The saturation field of a spin-(½, ½, 1) Heisenberg strip with three sites, two triangles and one pendant spin per cell

Each cell n ∈ ℤ has spins aₙ, bₙ and cₙ of lengths ½, ½ and 1 (ħ = 1), and

H = H₀ − h Sᶻ_total, with H₀ = Σₙ [−aₙ·bₙ − aₙ·aₙ₊₁ + aₙ·bₙ₊₁ + bₙ·aₙ₊₁ − bₙ·cₙ].

Bracket h_sat, the least h at which the polarized state is a ground state.

Bounds and percentage ranges are rounded outwards (lower ends down, upper ends up), but values after ≈ are rounded to the nearest. Excesses come from the printed numbers.

The polarized state has ⟨H₀⟩ = −2 × 1/4 + 2 × 1/4 − 1/2 = −0.5 per cell. A magnon (one spin lowered by a step) of momentum k costs an eigenvalue of h + T, where the Hermitian matrix T has

T_aa = 0.5 − cos k, T_bb = 0.5, T_cc = 0.5, T_ab = −0.5 + cos k, T_ac = 0, T_bc = −0.5√2.

With u = cos k, det(h + T) = h³ − uh² + 1.5h² − u²h − 0.5u² + 0.75u − 0.25. This is h(h² + 0.5h − 1) at k = 0 and h³ + 2.5h² − h − 1.5 at k = π. Over all k, the largest root in h occurs at k = π. Below it a magnon lowers the energy, so h_sat ≥ h₁ ≈ 0.83685.

For each spin let ν = s − Sᶻ and β = S⁺/√(2s). Then, summing the quadratic form over sites, H = const + β†(h + T)β + V, with

V = Σₙ [−ν(aₙ)ν(bₙ) − ν(aₙ)ν(aₙ₊₁) + ν(aₙ)ν(bₙ₊₁) + ν(bₙ)ν(aₙ₊₁) − ν(bₙ)ν(cₙ) + (h + 0.5) ν(cₙ)(ν(cₙ) − 1)/2].

Magnons attract through ν(aₙ)ν(bₙ), ν(aₙ)ν(aₙ₊₁) and ν(bₙ)ν(cₙ), so h₁ might not suffice.

N magnons that change H₀ by E prove h_sat ≥ −E/N. A site named twice is lowered twice. Each row below limits the span from the first magnon to the last, in sites ordered a₁, b₁, c₁, a₂, …, which cramps the larger N.

N | greatest span | states | momentum | mean span | h_sat ≥ | above h₁?
2 | 48 | 145 | 0 | 3.7 | 0.9229 | yes
3 | 24 | 876 | π | 13.2 | 0.8715 | yes
4 | 12 | 862 | 0 | 8.9 | 0.7478 | no
5 | 8 | 455 | π | 6.5 | 0.4644 | no
6 | 6 | 126 | 0 | 4.3 | 0.2973 | no

The two magnons favour a₁b₁ (28%), a₁a₂ (25%) and b₁b₂ (12%), with the rest spread over other configurations.

From above, H is the sum of the translates of

K = −(1/2) (a₁·b₁ + a₂·b₂) − a₁·a₂ + a₁·b₂ + b₁·a₂ − b₁·c₁ − h[(1/2) (aᶻ₁ + aᶻ₂ + bᶻ₁ + bᶻ₂) + cᶻ₁],

whose polarized state lies below all its states with 1, 2, 3 and 4 magnons beyond h ≈ 1.153, 1.2591, 0.650 and 0.436 respectively (no larger number needs more than the highest of these), so h_sat ≤ 1.260. Longer runs of sites, and added terms that cancel between translates, give these upper bounds:

best cluster tried of each length | equal shares | best terms added | excess over 0.9229 | time
a₁…b₂ | 1.260 | 1.187 | 29% | 0.05 s
a₁…c₂ | 1.187 | 1.187 | 29% | 0.07 s
a₁…a₃ | 1.566 | 1.043 | 13% | 0.2 s
c₁…a₄ | 1.606 | 1.034 | 12% | 1 s

So 0.9229 ≤ h_sat ≤ 1.034, which exceeds h₁ by 10.2 to 23.6%. The lower bound comes from the row with N = 2 and greatest span 48, and the upper from the row c₁…a₄, by separate certificates that are not printed.

With coupling g on aₙ·bₙ + aₙ·aₙ₊₁ + bₙ·cₙ, and 2, 3 and 4 magnons kept within spans of only 32, 16 and 10 sites, which can understate or hide their binding:

g | h₁ | reached at | from 2 to 4 magnons | best upper bound on c₁…a₄
−0.25 | 1.6418 | k = π | 1.6618 (N = 2) | 1.7210
−0.5 | √7/2 ≈ 1.3229 | k = π | 1.3807 (N = 2) | 1.4675
−1.5 | 0.5466 | k = π | 0.5750 (N = 2) | 0.6883
−2 | (−5 + √33)/2 ≈ 0.3723 | k = π | no clear gain | 0.4243
−3 | 0.1561 | k = π | not needed | 0.1562